A particle in a wavy disc with the harmonics 2, 3 and 4

A hard wall follows (1.5ρ cos t, ρ sin t), with ρ = 1 − 0.1 cos 2t + 0.05 cos 3t − 0.05 cos 4t. Bound the lowest eigenvalue λ of the continuum −∇² inside.

Bounds, including those on the sums u and v, are rounded outwards (lower ones down, upper ones up). Percentages come from the printed bounds.

The area is 1.51125π, so Faber–Krahn gives λ ≥ 3.826. In polar coordinates, these two sums solve −∇²ψ = k²ψ exactly, for k = 1.97 and 2.03:

u = J₀(1.97r) − 0.07 J₁(1.97r) cos θ + 0.42 J₂(1.97r) cos 2θ + 0.23 J₃(1.97r) cos 3θ − 0.74 J₄(1.97r) cos 4θ
v = J₀(2.03r) + 0.02 J₁(2.03r) cos θ + 0.32 J₂(2.03r) cos 2θ + 0.3 J₃(2.03r) cos 3θ − 0.8 J₄(2.03r) cos 4θ

Along the part of the wall that symmetry doesn't repeat, with each term rounded to four decimals and left out if that gives zero:

t | r, θ | u on the wall | v on the wall
0° | 1.350, 0.0° | −0.1243 − 0.0318 + 0.1955 + 0.0567 − 0.0669 = 0.0292 | −0.1601 + 0.0086 + 0.1514 + 0.0785 − 0.0797 = −0.0013
15° | 1.360, 10.1° | −0.1328 − 0.0309 + 0.1842 + 0.0496 − 0.0521 = 0.0180 | −0.1684 + 0.0083 + 0.1425 + 0.0686 − 0.0620 = −0.0110
30° | 1.357, 21.1° | −0.1307 − 0.0294 + 0.1455 + 0.0259 − 0.0069 = 0.0044 | −0.1663 + 0.0079 + 0.1126 + 0.0358 − 0.0082 = −0.0182
45° | 1.293, 33.7° | −0.0720 − 0.0282 + 0.0731 − 0.0100 + 0.0410 = 0.0039 | −0.1088 + 0.0077 + 0.0569 − 0.0138 + 0.0489 = −0.0091
60° | 1.174, 49.1° | 0.0484 − 0.0246 − 0.0250 − 0.0353 + 0.0403 = 0.0038 | 0.0110 + 0.0069 − 0.0196 − 0.0493 + 0.0482 = −0.0028
75° | 1.068, 68.1° | 0.1640 − 0.0148 − 0.1139 − 0.0306 − 0.0013 = 0.0034 | 0.1278 + 0.0042 − 0.0898 − 0.0429 − 0.0015 = −0.0022
90° | 1.050, 90.0° | 0.1846 − 0.1545 − 0.0284 = 0.0017 | 0.1488 − 0.1220 − 0.0341 = −0.0073
105° | 1.142, 111.9° | 0.0829 + 0.0143 − 0.1227 + 0.0358 − 0.0016 = 0.0087 | 0.0458 − 0.0040 − 0.0964 + 0.0501 − 0.0019 = −0.0064
120° | 1.289, 130.9° | −0.0676 + 0.0223 − 0.0271 + 0.0433 + 0.0551 = 0.0260 | −0.1045 − 0.0061 − 0.0211 + 0.0602 + 0.0658 = −0.0057
135° | 1.384, 146.3° | −0.1537 + 0.0253 + 0.0762 + 0.0114 + 0.0510 = 0.0102 | −0.1886 − 0.0068 + 0.0589 + 0.0158 + 0.0607 = −0.0600
150° | 1.357, 158.9° | −0.1307 + 0.0294 + 0.1455 − 0.0259 − 0.0069 = 0.0114 | −0.1663 − 0.0079 + 0.1126 − 0.0358 − 0.0082 = −0.1056
165° | 1.256, 169.9° | −0.0351 + 0.0347 + 0.1743 − 0.0420 − 0.0400 = 0.0919 | −0.0723 − 0.0095 + 0.1359 − 0.0584 − 0.0478 = −0.0521
180° | 1.200, 180.0° | 0.0214 + 0.0369 + 0.1785 − 0.0441 − 0.0452 = 0.1475 | −0.0161 − 0.0102 + 0.1397 − 0.0614 − 0.0541 = −0.0021

A fine grid with a bound on the second derivative proves u ≥ 0.0014 and v ≤ −0.0012 on the whole wall. As v(0) = 1, a nodal domain of v lies inside, so λ ≤ 2.03² = 4.1209. If u were negative somewhere inside, that nodal domain would have the level 1.97², and so by Faber–Krahn an area of at least 1.490π. For r ≤ 0.2, |Jₘ(x)| ≤ (x/2)ᵐ/m! gives u ≥ J₀(0.394) − 0.023 > 0. The remaining area 1.47125π is too small. So u is positive, and by Barta λ ≥ 1.97² = 3.8809. Linear programs for the coefficients, which must leave a margin for the gaps in the grid, give:

highest order | lower | upper | gap/upper | time
0 | 2.99 | 5.32 | 44% | 0.2 s
1 | 3.05 | 5.25 | 42% | 0.5 s
2 | 3.58 | 4.55 | 21% | 0.5 s
4 | 3.89 | 4.11 | 5.4% | 0.6 s
7 | 3.93 | 4.08 | 3.7% | 0.7 s
11 | 3.982 | 4.035 | 1.3% | 1.2 s
17 | 3.998 | 4.019 | 0.52% | 1.7 s

The best lower bound, 3.998, beats Faber–Krahn by 4.5%.